Random pinning in a harmonic plaquette square lattice: the zero-point energy

Atoms of mass 1 on the infinite plaquette square lattice (disjoint 2×2 plaquettes, joined by link bonds) have one displacement x each. A site has 2 plaquette bonds and 2 link bonds. A bond costs ½K(x_i − x_j)², with K = 10 (plaquette) and 1 (link), and each site has a tether 5x². Independently, with probability 1/4, each tether has its stiffness multiplied by 4.
Bound the quantum ground-state energy per atom, e, with ħ = 1.

Bounds and ranges, including those in percent, are rounded outwards (lower ends down, upper ends up). Gaps and other percentages come from the printed bounds.

Let ξ = 1 or 4 be the factor on a tether's stiffness, so that ξ_k = ⟨ξᵏ⟩ = 7/4, 19/4, 67/4, 259/4. With D the force-constant matrix in mass-weighted coordinates, e = ½ tr √D per atom. This is 2.747551 to 2.747552 if every ξ = 1, and 3.910238 to 3.910239 if every ξ = 4. It is jointly concave in the ξ's and, as a trace norm, jointly convex in their square roots. By Jensen's inequality, the uniform crystal with ξ = 7/4 gives e ≤ 3.0868, and that with ξ = 25/16 = ⟨√ξ⟩² gives e ≥ 3.0064. Raising one ξ lowers D^(−1/2), and with it the slope of e in any other, so e is also concave in the probability. Two pure domains thus give e ≥ 3/4 × 2.747551 + 1/4 × 3.910238 ≥ 3.0382.

At most μ₀ = 1 mode per atom can have ω > 0. The moments μ_k = tr Dᵏ per atom are sums over closed walks on the atoms. Staying has the weight (22 + 10ξ)/m, and stepping along a bond −K/m. Using one tether j times brings a factor ξ_j:
μ₁ = 22 + 10ξ₁ = 79/2
μ₂ = 686 + 440ξ₁ + 100ξ₂ = 1931
μ₃ = 23980 + 20580ξ₁ + 6600ξ₂ + 1000ξ₃ = 108095
μ₄ = 902872 + 959200ξ₁ + 371200ξ₂ + 40400ξ₁² + 88000ξ₃ + 10000ξ₄ = 6589897

Now 2e sums ω over the modes, and μ_k sums ω²ᵏ. By Hölder's inequality, e ≤ ½√(μ₀μ₁) ≤ 3.1425 and e ≥ ½√(μ₁³/μ₂) ≥ 2.8247. Polynomials that are nonnegative for ω ≥ 0 and have no odd power beyond ω, summed over the modes, do better:
(ω − 5)²(ω − 8)²(ω² + 26ω + 209) = ω⁶ − 218ω⁴ + 26601ω² − 175760ω + 334400 ≥ 0, so 351520e ≤ 334400μ₀ + 26601μ₁ − 218μ₂ + μ₃, or e ≤ 3.0504.
ω(ω − 5)²(ω − 8)²(209ω³ + 5434ω² + 50441ω + 175760) = 209ω⁸ − 38802ω⁶ + 2673089ω⁴ − 102084800ω² + 281216000ω ≥ 0, so 562432000e ≥ 102084800μ₁ − 2673089μ₂ + 38802μ₃ − 209μ₄, or e ≥ 3.0005.

Such polynomials with n double roots need the moments up to μ_2n, and the best roots are Gauss nodes. The moments are exact, from an expansion in the fluctuations of ξ with the listed number of terms.
n | μ_2n/μ_(2n−1) | terms | e ≥ | e ≤ | gap/upper bound | seconds from n − 1 to n
2 | 61.0 | 22 | 3.0055 | 3.0502 | 1.5% | 0.003
3 | 66.8 | 70 | 3.0345 | 3.0429 | 0.28% | 0.003
4 | 69.6 | 210 | 3.04089 | 3.04215 | 0.041% | 0.005
5 | 71.2 | 610 | 3.041816 | 3.042073 | 0.0084% | 0.007
6 | 72.3 | 1732 | 3.041997 | 3.042056 | 0.0019% | 0.02
8 | 73.8 | 13370 | 3.042051 | 3.042053 | 0.000066% | 0.1
In all, 3.042051 ≤ e ≤ 3.042053.

The random mixture lies 0.125% to 0.127% above two pure domains. At other probabilities, with n = 12:
probability | μ₁ | μ₂ | e ≥ | e ≤ | excess over domains
0.1 | 35 | 1508 | 2.865696 | 2.865697 | 0.065% to 0.066%
0.5 | 47 | 2636 | 3.333833 | 3.333834 | 0.148% to 0.149%
0.75 | 54.5 | 3341 | 3.623153 | 3.623154 | 0.099% to 0.100%
0.9 | 59 | 3764 | 3.795659 | 3.795660 | 0.044% to 0.045%